A Delsarte–Yudin test of an eigenspace embedding of the point graph of a generalized quadrangle of order (4, 2) with all antipodes as a ground state of 1/r on S¹⁹

N = 90 classical particles lie on the unit sphere in ℝ²⁰, and r is the chord between two. The energy E sums 1/r over all 4005 pairs, and E₀ is its minimum. The candidate is the vertices of the point graph of a generalized quadrangle of order (4, 2), which is distance-regular with intersection array {12, 8; 1, 3}, projected on the eigenspace 3 of its adjacency matrix and normalized, together with their negatives.

Bounds are rounded outwards (lower ones down, upper ones up). Unlike other decimals, differences from a bound (also as percentages) use its printed value, and shares of the slack are rounded so that they add up.

A vertex has 12, 32 others at graph distances 1, 2. The eigenvalue equation for the inner products t_i at distance i reads 12t₁ = 3, 1 + 3t₁ + 8t₂ = 3t₁, so they are 1/4, −1/8. Their squares sum to 9/4 over all vertices, which confirms the dimension 45/(9/4) = 20. The negatives repeat each count with the opposite sign.

With t = x·y = 1 − r²/2, a pair has f(t) = 1/(2 − 2t)^(1/2). The zonal polynomials of S¹⁹ are P₁ = t, P₂ = (20t² − 1)/19, P₃ = (22t³ − 3t)/19, P₄ = (176t⁴ − 44t² + 1)/133, … Decimals are calculated from unrounded values, and then rounded.
t | partners n | f | P₂ | P₃ | P₄
−1 | 1 | 0.5 | 1 | −1 | 1
−1/4 | 12 | 0.6324555 | 1/76 | 13/608 | −17/2128
−1/8 | 32 | 0.6666667 | −11/304 | 85/4864 | 13/4864
1/8 | 32 | 0.7559289 | −11/304 | −85/4864 | 13/4864
1/4 | 12 | 0.8164966 | 1/76 | −13/608 | −17/2128
So E/N = ½ Σ n f = 31.70524. The candidate's structure factors S_k = 1 + Σ n P_k are S₁ = 0, S₂ = 0, S₃ = 0, S₄ = 1053/532, so it's a 3-design. Any configuration's S_k are sums of squares, and for h = Σ c_k P_k,
2E/N = 90c₀ − h(1) + Σ n (f − h) + Σ_(k≥1) c_k S_k.
A bound needs h ≤ f and c₁, c₂, … ≥ 0.

In an ideal 3-design, the 89 partners would have Σt = −1, Σt² = 7/2, Σt³ = −1. Gauss quadrature puts them at the roots of 138t² + 38t − 5, that is at −0.3726, 0.0972, with weights 20.55, 68.45. Let h touch f nearby. The divided differences of f at −3/8, −3/8, 1/10, 1/10 are
order 0: 0.6030227, 0.6030227, 0.745356, 0.745356
order 1: 0.219281, 0.2996491, 0.4140867
order 2: 0.169196, 0.2409213
order 3: 0.1510006
Newton's products expand as
t + 3/8 = 3/8 + P₁
(t + 3/8)² = 61/320 + (3/4) P₁ + (19/20) P₂
(t + 3/8)²(t − 1/10) = 59/3200 + (711/3520) P₁ + (247/400) P₂ + (19/22) P₃
So h = 0.7202901 + 0.3766784 P₁ + 0.2539791 P₂ + 0.1304096 P₃. The slack f − h = (t + 3/8)²(t − 1/10)² f⁽⁴⁾(ξ)/24 is nonnegative, like every derivative of f. Hence E₀/N ≥ (90c₀ − h(1))/2 ≈ (90 × 0.7202901 − 1.481357)/2, and
31.6723 ≤ E₀/N ≤ 31.7053.

These bounds differ by 0.0330, which is 7.8% of the 0.423 saved over random positions. Of the slack, 49.9% comes from t = −1, 3.8% from t = −1/4, 18.1% from t = −1/8, 1.1% from t = 1/8 and 27.1% from t = 1/4. The candidate is not a ground state: numerical descent reaches a verified E/N ≤ 31.6754, which is below the candidate's E/N by 0.0298, or 90% of the gap. So 31.6723 ≤ E₀/N ≤ 31.6754.

Lower degrees give 31.29 (degree 1, contacts at −0.011) and 31.55 (degree 2, contacts at −1, 0.028).